Bounds on the spin states of an octahedral d⁴ complex

The cluster has seven orbitals and eight electrons, with model parameters in eV:
- ion A: orbitals xz, yz, xy, z² and x²−y² at ε = −9.4, with z² and x²−y² raised by 1.5; U = 5, J = 0.8
- ligand L: orbitals z² and x²−y² at ε = 0; no interaction
Each atom has Σ εᵢnᵢ + U Σ nᵢ↑nᵢ↓, plus Kanamori's (U − 5J/2)nᵢnⱼ − 2J Sᵢ·Sⱼ + J(c†ᵢ↑c†ᵢ↓cⱼ↓cⱼ↑ + h.c.) for each pair of its orbitals. The hopping −t Σσ (c†ᵢσ cⱼσ + h.c.) has t = 2.55 for A(z²)–L(z²) and A(x²−y²)–L(x²−y²). Ligand orbitals are named after the d orbitals whose symmetry they share.

E(S) is this finite model's lowest energy with total spin S, measured from −20.5 eV, the rounded minimum without hopping. Which spin is lowest, and how much of the Hilbert space does a proof need?

Bounds are rounded outwards (lower ones down, upper ones up, after a tiny safety margin that can shift even round values). Differences and percentages come from the printed numbers.

Write n(s) for an atom with n electrons and spin s. The atomic multiplets used below are
- A: 4(2) at −20.5; 4(1) at −18.311; 4(0) at −16.711 and −14.2; 5(5/2) at −18; 5(3/2) at −14.9, −14 and −12.4; 5(1/2) at −12.5; 6(2) at −8.8 and −7.3; 6(1) at −5.6; 6(0) at −4
- L: 0 for any filling

Sort the states of spin S into classes by the multiplet on each atom. If a state's parts have lengths xₖ, then ⟨H⟩ ≥ Σ fₖxₖ² − 2Σ τₖₗxₖxₗ, where fₖ is class k's atomic energy and τₖₗ, for l < k, is the norm of the hopping between two classes. So this comparison matrix's lowest eigenvalue bounds E(S) from below. H also conserves the parity of the electron count in each of {A(z²), L(z²)}, {A(x²−y²), L(x²−y²)}, A(xz), A(yz) and A(xy), so each parity sector can have its own matrix, and E(S) is at least the least of their bounds. Numerically a lowest state lies in (even, even, even, even, even) for S = 0, (even, even, odd, odd, even) for S = 1 and (even, odd, odd, odd, odd) for S = 2. There the matrix has 27 classes for S = 0, 16 classes for S = 1 and eight classes for S = 2, of which the table lists the main ones.

class | A L | f | τ to earlier rows, S = 0 | τ to earlier rows, S = 1 | τ to earlier rows, S = 2 | x² at the bound, S = 2 | true weight
1 | 4(2) 4(0) | 0 | no such state | no such state | – | 0.576 | 0.612
2 | 4(1) 4(0) | 2.189 | no such state | – | no such state | – | –
3 | 5(5/2) 3(1/2) | 2.5 | no such state | no such state | 2.79 to 1 | 0.241 | 0.246
4 | 4(0) 4(0) | 3.789 | – | no such state | no such state | – | –
5 | 5(3/2) 3(1/2) | 5.6 | no such state | 4.08 to 2 | no such state | – | –
6 | 4(0) 4(0) | 6.3 | – | no such state | no such state | – | –
7 | 5(3/2) 3(1/2) | 6.5 | no such state | no such state | 2.91 to 1 | 0.100 | 0.085
8 | 5(1/2) 3(1/2) | 8 | 5.00 to 4, 0.875 to 6 | 2.89 to 2 | no such state | – | –
9 | 5(3/2) 3(1/2) | 8.1 | no such state | no such state | 1.80 to 1 | 0.032 | 0.024
10 | 6(2) 2(1) | 11.7 | no such state | 3.91 to 5 | no such state | – | –
11 | 6(2) 2(0) | 13.2 | no such state | no such state | 3.42 to 3, 2.55 to 7, 2.21 to 9 | 0.032 | 0.021
12 | 6(1) 2(0) | 14.9 | no such state | 2.86 to 5, 2.47 to 8 | no such state | – | –
13 | 6(1) 2(1) | 14.9 | 4.28 to 8 | 1.43 to 5, 3.50 to 8 | no such state | – | –
14 | 6(0) 2(0) | 16.5 | 3.50 to 8 | no such state | no such state | – | –
the rest | … | … | … | … | … | 0.019 | 0.012

With their entries unrounded, the whole matrices' lowest eigenvalues are at least −0.624, −2.460 and −3.445. Next, keep all states below a cut in f. Alone they give an upper bound. Keeping their coupling to the rest, whose own block is replaced by floors from its comparison matrix, gives a lower bound. For S = 2 the cuts keep 2, 7, 19, 55 and 95 of 140 states. The last row is a verified diagonalization, and the others took 2.3 s in all.

method | E(0) | E(1) | E(2)
classes by charge alone | ≥ −1.171 | ≥ −2.722 | ≥ −4.049
classes by multiplet | ≥ −0.857 | ≥ −2.922 | ≥ −3.454
classes by multiplet and parity | ≥ −0.624 | ≥ −2.460 | ≥ −3.445
cut at 1 eV | ≥ −0.624 | ≥ −2.460 | [−3.445, 0.001]
cut at 3 eV | ≥ −0.624 | [−2.460, 2.189] | [−3.445, −1.810]
cut at 6 eV | [−0.624, 3.789] | [−2.460, −0.531] | [−3.445, −1.810]
cut at 10 eV | [−0.624, 0.459] | [−2.460, −1.197] | [−3.307, −2.714]
cut at 16 eV | [−0.510, 0.021] | [−2.202, −1.908] | [−3.209, −3.131]
all states | [−0.4853, −0.4852] | [−2.1678, −2.1677] | [−3.2087, −3.2086]

For S = 2 the multiplet bound in the sector shown misses the last row's upper end by 0.2364 eV, or 7.4% of |E(2)|, which measures the gain from hopping. Making the true state's couplings between classes all negative changes nothing, so the slack comes from its parts not attaining the norms and floors. Finer classes needn't help: for S = 1, splitting the charge classes by multiplet lowers the bound. The ground state is a quintet, as the same diagonalization puts the spins not shown at or above 1.92 eV, and the triplet is 1040.8 to 1041.0 meV higher. Given its upper bound, the rows down to classes by charge alone already exclude the other spins shown.

With every hopping scaled, the bound by multiplet and parity and a numerical eigenvector give these brackets.

factor | E(0) | E(1) | E(2) | width/|E(2)|
0.25 | [3.4285, 3.4305] | [1.8067, 1.8107] | [−0.2880, −0.2853] | 0.95%
0.5 | [2.455, 2.477] | [0.782, 0.825] | [−1.047, −1.016] | 3.1%
1.5 | [−4.515, −4.197] | [−6.579, −5.883] | [−6.569, −5.941] | 11%
2 | [−8.820, −8.315] | [−11.154, −9.997] | [−10.110, −8.988] | 12%